The 2pπ level of NH⁷⁺ at R = 0.4 bohr

An electron in ℝ³ has H = −½Δ − 7/r_A − 1/r_B in atomic units, with A and B fixed 0.4 apart. In ξ = (r_A+r_B)/0.4 and η = (r_B−r_A)/0.4, 2pπ has axial angular momentum m = 1, no node in ξ and no node in η. We enclose the 2pπ eigenvalue E.

Bounds are rounded outwards (lower ones down, upper ones up). Gaps and percentages come from the printed numbers, unless stated otherwise.

At R = 0 the level is the 2p state of charge 8, at −8. At large R, 2pπ becomes A's n = 2 parabolic state with n₁ = 0, n₂ = 0, at −49/8.

With E = −(25/2)p², 2r_Ar_B(H−E) splits into
X = −∂(ξ²−1)∂ + 1/(ξ²−1) + p²(ξ²−1) − 3.2ξ on ξ > 1 and Y = −∂(1−η²)∂ + 1/(1−η²) + p²(1−η²) − 2.4η on |η| < 1.
Let α be X's lowest eigenvalue, and β Y's lowest. Both grow with p, and they cancel at the p of 2pπ. So any p and λ with α ≥ λ ≥ −β prove E ≥ −(25/2)p², and the reverse inequalities prove the reverse.

For a lower bound take p = 0.785 and λ = −2.18, and put ν = 3.2/2p = 320/157 and x = 1.57(ξ−1). Expand in Laguerre functions, f = √x e^(−x/2) Σ cₖLₖ⁽¹⁾(x), whose squared norms go as the binomials C(k+1,1). X is the diagonal 3.14(k+1) − ν(ν−1) − 3.2, plus D†D with D = x d/dx + x/2 − 163/157, minus 0.785/(x+3.14). D†D is a sum of squares that link neighbouring k. The last term is −1/4 plus more squares, since f²x/(x+3.14) is the minimum of (f−d)² + xd²/3.14 over a second series d with coefficients dₖ. Dropping the squares that reach k ≥ 2 can only lower X + 2.18. It leaves a diagonal tail ≥ 6.03 and this form, exact in the proof and rounded here:
−0.2461c₀² + 5.788c₁² + (0.5382c₀ + 2c₁)² + 0.25(c₀ − d₀)² + 0.5(c₁ − d₁)² + 0.1592(d₀ − d₁)².
Gaussian elimination, here and below on the exact form, gives the pivots 0.409 (d₀), 0.141 (c₀), 0.530 (d₁), 1.95 (c₁). Each negative one counts an eigenvalue under λ, and with no negative pivot, α ≥ −2.18.

On series Σ (2l+1)uₗPₗ⁽¹⁾(η) of associated Legendre functions, Y − 2.18 has the form Σ C(l+1,2)[(2l+1)(l²+l−4.58)uₗ² + 2.4(l+2)(uₗ−uₗ₊₁)² + 0.616225(l+2)(l+3)(uₗ−uₗ₊₂)²/(2l+3)]. Dropping the squares that reach l ≥ 5 leaves a tail ≥ 25.42 and this symmetric 4×4 band matrix:
l | diagonal | to l+1 | to l+2 | pivot
1 | 0.9389 | −7.2 | −1.479 | 0.939
2 | 62.58 | −28.8 | −5.282 | 7.37
3 | 413.9 | −72 | – | 193
4 | 1465 | – | – | 1409
With no negative pivot, β ≥ 2.18 and E ≥ −(25/2)(0.785)² ≥ −7.703.

For an upper bound keep every square, but set the coefficients with k ≥ 2 or l ≥ 5 to zero, which can only raise α and β. At p = 0.78, λ = −2.2 and ν = 80/39, X + 2.2 gives
−0.2865c₀² + 5.667c₁² + (0.5513c₀ + 2c₁)² + 2(−0.4487c₁)² + 0.25(c₀ − d₀)² + 0.5(c₁ − d₁)² + 0.1603(d₀ − d₁)² + 0.4808d₁²,
which is about −0.20 at (d₀, c₀, d₁, c₁) = (11, 18, 1, −2), so α < −2.2. Y − 2.2 gives Σ C(l+1,2)[(2l+1)(l²+l−4.6)uₗ² + 2.4(l+2)(uₗ−uₗ₊₁)² + 0.6084(l+2)(l+3)(uₗ−uₗ₊₂)²/(2l+3)], which is about −277 at (u₁, u₂, u₃, u₄) = (100, 12, 1, 0). So β < 2.2 and E < −7.605.

Keeping N Laguerre and L Legendre terms, and tuning p, gives these bounds on E. The spreads are the distances between the two bounds on α, and on β, at the true p.
N | L | α spread | β spread | lower | upper | gap/(−E) | time
0 | 0 | – | – | −15.7 | none | – | 6 ms
2 | 2 | 0.006 | 0.7 | −9.00 | −7.59 | 18% | 7 ms
2 | 4 | 0.006 | 0.0006 | −7.635 | −7.623 | 0.16% | 8 ms
3 | 4 | 0.0004 | 0.0006 | −7.6287 | −7.6269 | 0.024% | 7 ms
4 | 6 | 5×10⁻⁵ | 5×10⁻⁸ | −7.627281 | −7.627200 | 0.0011% | 9 ms
5 | 6 | 8×10⁻⁶ | 5×10⁻⁸ | −7.627240 | −7.627226 | 0.00018% | 50 ms
6 | 6 | 1×10⁻⁶ | 5×10⁻⁸ | −7.6272330 | −7.6272303 | 3.5×10⁻⁵% | 10 ms
8 | 6 | 8×10⁻⁸ | 5×10⁻⁸ | −7.62723153 | −7.62723131 | 2.9×10⁻⁶% | 10 ms
The first row, with no squares, solves 4p + 1.6/p − 2.56/p² = 3.85. With long cuts but one whole group of squares omitted, the bound is −12.4 without 2.4(1−η) (63% too low), −8.59 without p²(1−η²) (13% too low), −7.93 without D†D (4.0% too low) and −7.80 without the differences of the dₖ (2.3% too low).

Uncertified, the eigenfunctions of X and Y for 2pπ have ⟨ξ⟩ = 2.560, ⟨ξ²⟩ = 7.661, ⟨η⟩ = 0.236 and ⟨η²⟩ = 0.234. So ⟨1/r_A⟩ = 5(2.560 + 0.236)/(7.661 − 0.234) = 1.88, ⟨1/r_B⟩ = 5(2.560 − 0.236)/(7.661 − 0.234) = 1.56. Their unrounded values give ⟨−½Δ⟩ = 7.11 and, by the virial theorem, dE/dR = 1.3.

Stretching NH⁷⁺ in 2pπ, cuts that reach a gap of 0.01% before rounding give:
R | p | N | L | E
0.2 | 0.40 | 4 | 4 | [−7.8748, −7.8740]
0.4 | 0.78 | 3 | 5 | [−7.6277, −7.6269]
0.6 | 1.2 | 3 | 5 | [−7.3839, −7.3835]
1 | 1.9 | 3 | 6 | [−7.0217, −7.0213]
1.5 | 2.8 | 2 | 7 | [−6.7607, −6.7600]
3 | 5.4 | 2 | 10 | [−6.4543, −6.4541]